Contact forces on a line: energy bounds for ABC with masses 4 : 6 : 1

Particles on a continuous line, at zero total momentum, have H = Σpᵢ²/2mᵢ − Σgᵢⱼ δ(xᵢ − xⱼ), with ħ = 1, masses m_A = 4, m_B = 6 and m_C = 1, and couplings g_AC = 0, g_BC = 2 and g_AB = 1, 2 or 5. Bound the bottom E of the spectrum of ABC, and test its stability.

Bounds given as decimals are rounded outwards (lower ones down, upper ones up), and decimal values of ε down. Percentages come from the printed numbers.

Pairs. If the kinetic energy is shared out as Σaᵢⱼpᵢⱼ², with pᵢⱼ conjugate to xᵢ − xⱼ, each attractive pair contributes at least −g²/4a. With μ the reduced mass, the naive a = 1/(4μ) drops the pairs' overall motion, and Hall and Post's a = (mᵢ + mⱼ)/(2μΣm) does not. Their optimized version also mixes spectators' momenta into each pᵢⱼ (particles are numbered alphabetically). Percentages are gaps to the best upper bound, relative to its size.
For g_AB = 1, the attractive pairs AB and BC get a = (5/48, 7/24) and E ≥ −12/5 − 24/7 = −204/35 (98%), or a = (25/132, 49/132) and E ≥ −33/25 − 132/49 ≥ −4.014 (37%). With p₁₂ = (p₁ − p₂)/2 − (45/136)p₃ and p₂₃ = (p₂ − p₃)/2 + (113/272)p₁, the shares can be a = (0.2041, 0.5774), rounded down, and E ≥ −2.957 (0.61%).
For g_AB = 2, the attractive pairs AB and BC get a = (5/48, 7/24) and E ≥ −48/5 − 24/7 = −456/35 (99%), or a = (25/132, 49/132) and E ≥ −132/25 − 132/49 ≥ −7.974 (22%). With p₁₂ = (p₁ − p₂)/2 − (7/34)p₃ and p₂₃ = (p₂ − p₃)/2 + (29/63)p₁, the shares can be a = (0.20743, 0.56457), rounded down, and E ≥ −6.593 (0.49%).
For g_AB = 5, the attractive pairs AB and BC get a = (5/48, 7/24) and E ≥ −60 − 24/7 = −444/7 (100%), or a = (25/132, 49/132) and E ≥ −33 − 132/49 = −1749/49 (12%). With p₁₂ = (p₁ − p₂)/2 − (13/106)p₃ and p₂₃ = (p₂ − p₃)/2 + (2293/4666)p₁, the shares can be a = (0.20829, 0.55305), rounded down, and E ≥ −31.82 (0.13%).

Orderings. Cut space into the orderings of the particles, and split each contact's g into shares y and y′ for the two orderings that meet there. In one ordering, give the particles numbers u that step up by y from left to right. Completing the squares |∂ᵢΨ + 2mᵢuᵢΨ|², with Σmu shifted to 0, absorbs those shares and leaves the energy ε = −2[Σmu² − (Σmu)²/Σm], so E ≥ min ε. One choice is y = g/2. Another is Barta's, 2mᵢuᵢ = −∂ᵢ ln ψ for ψ = exp(−Σκᵢⱼ|xᵢ − xⱼ|) with κ = μg, and then ε is ψ's local energy. Mirror images are counted together.
For g_AB = 1, κ = 12/5 (AB), 0 (AC) and 12/7 (BC).
ordering | ε for y = g/2 | 2mu from ψ | its ε
ABC | −42/11 | −12/5, 24/35, 12/7 | −78/35
ACB | −60/11 | −12/5, −12/7, 144/35 | −18/5
BAC | −15/11 | −144/35, 12/5, 12/7 | −18/5
Halving is limited by ACB, where u = (0, 0, 1) and E ≥ −2[6 − 6²/11] = −60/11 (86%). Barta's choice is limited by ACB, and gives E ≥ −18/5 (22%).
For g_AB = 2, κ = 24/5 (AB), 0 (AC) and 12/7 (BC).
ordering | ε for y = g/2 | 2mu from ψ | its ε
ABC | −92/11 | −24/5, 108/35, 12/7 | −36/7
ACB | −60/11 | −24/5, −12/7, 228/35 | −276/35
BAC | −60/11 | −228/35, 24/5, 12/7 | −276/35
Halving is limited by ABC, where u = (0, 1, 2) and E ≥ −2[10 − 8²/11] = −92/11 (27%). Barta's choice is limited by ACB, and gives E ≥ −276/35 (20%).
For g_AB = 5, κ = 12 (AB), 0 (AC) and 12/7 (BC).
ordering | ε for y = g/2 | 2mu from ψ | its ε
ABC | −410/11 | −12, 72/7, 12/7 | −198/7
ACB | −60/11 | −12, −12/7, 96/7 | −246/7
BAC | −375/11 | −96/7, 12, 12/7 | −246/7
Halving is limited by ABC, where u = (0, 5/2, 7/2) and E ≥ −2[199/4 − (37/2)²/11] = −410/11 (17%). Barta's choice is limited by ACB, and gives E ≥ −246/7 (11%).

Best shares. Maximizing min ε, with y + y′ ≥ g at each contact, is a convex problem, whose solution is rounded here. The last column compares its multipliers with the orderings' probabilities in the best one-term trial state, each rounded so that they add up to 1. For g_AB = 1:
ordering | y | ε | probability
ABC | 0.415, 0.915 | −2.952 | 0.440 / 0.482
ACB | −0.5, 1.085 | −2.960 | 0.232 / 0.217
BAC | 0.585, 0.5 | −2.960 | 0.328 / 0.301
So E ≥ −2.960, and with six decimals in y, E ≥ −2.956 (0.58%, 0.05 s).
For g_AB = 2:
ordering | y | ε | probability
ABC | 0.96, 0.71 | −6.600 | 0.446 / 0.481
ACB | −0.25, 1.29 | −6.581 | 0.149 / 0.137
BAC | 1.04, 0.25 | −6.581 | 0.405 / 0.382
So E ≥ −6.600, and with six decimals in y, E ≥ −6.590 (0.44%, 0.01 s).
For g_AB = 5:
ordering | y | ε | probability
ABC | 2.491, 0.057 | −31.81 | 0.472 / 0.485
ACB | 0.565, 1.943 | −31.80 | 0.069 / 0.067
BAC | 2.509, −0.565 | −31.83 | 0.459 / 0.448
So E ≥ −31.83, and with six decimals in y, E ≥ −31.812 (0.11%, 0.01 s).

Upper bounds. The state exp(−Σ c × gap between neighbours) is continuous if each rate c depends only on the two groups that the gap separates, and an ordering then has weight Π1/c, as does its mirror image.
For g_AB = 1, ψ has c = 12/5 (A|BC), 144/35 (B|AC) and 12/7 (C|AB), and the weighted mean of its ε gives E ≤ −102/35. Rates (2.5, 4, 1.8) give −2.928, and a sum of six such terms gives −2.939 (0.6 s).
For g_AB = 2, ψ has c = 24/5 (A|BC), 228/35 (B|AC) and 12/7 (C|AB), and the weighted mean of its ε gives E ≤ −228/35. Rates (5, 6.3, 1.8) give −6.541, and a sum of six such terms gives −6.561 (0.9 s).
For g_AB = 5, ψ has c = 12 (A|BC), 96/7 (B|AC) and 12/7 (C|AB), and the weighted mean of its ε gives E ≤ −222/7. Rates (12, 13, 1.8) give −31.738, and a sum of six such terms gives −31.778 (0.2 s).

Result. The same method bounds the fragments, whose energies are the break-up thresholds. For g_AB = 1, −2.956 ≤ E ≤ −2.939. The thresholds obey E(BC) ≥ −12/7, E(AB) ≥ −6/5 and E(AC) ≥ 0, so ABC is stable by at least 1.2. For g_AB = 2, −6.590 ≤ E ≤ −6.561. The thresholds obey E(AB) ≥ −24/5, E(BC) ≥ −12/7 and E(AC) ≥ 0, so ABC is stable by at least 1.7. For g_AB = 5, −31.812 ≤ E ≤ −31.778. The thresholds obey E(AB) ≥ −30, E(BC) ≥ −12/7 and E(AC) ≥ 0, so ABC is stable by at least 1.7.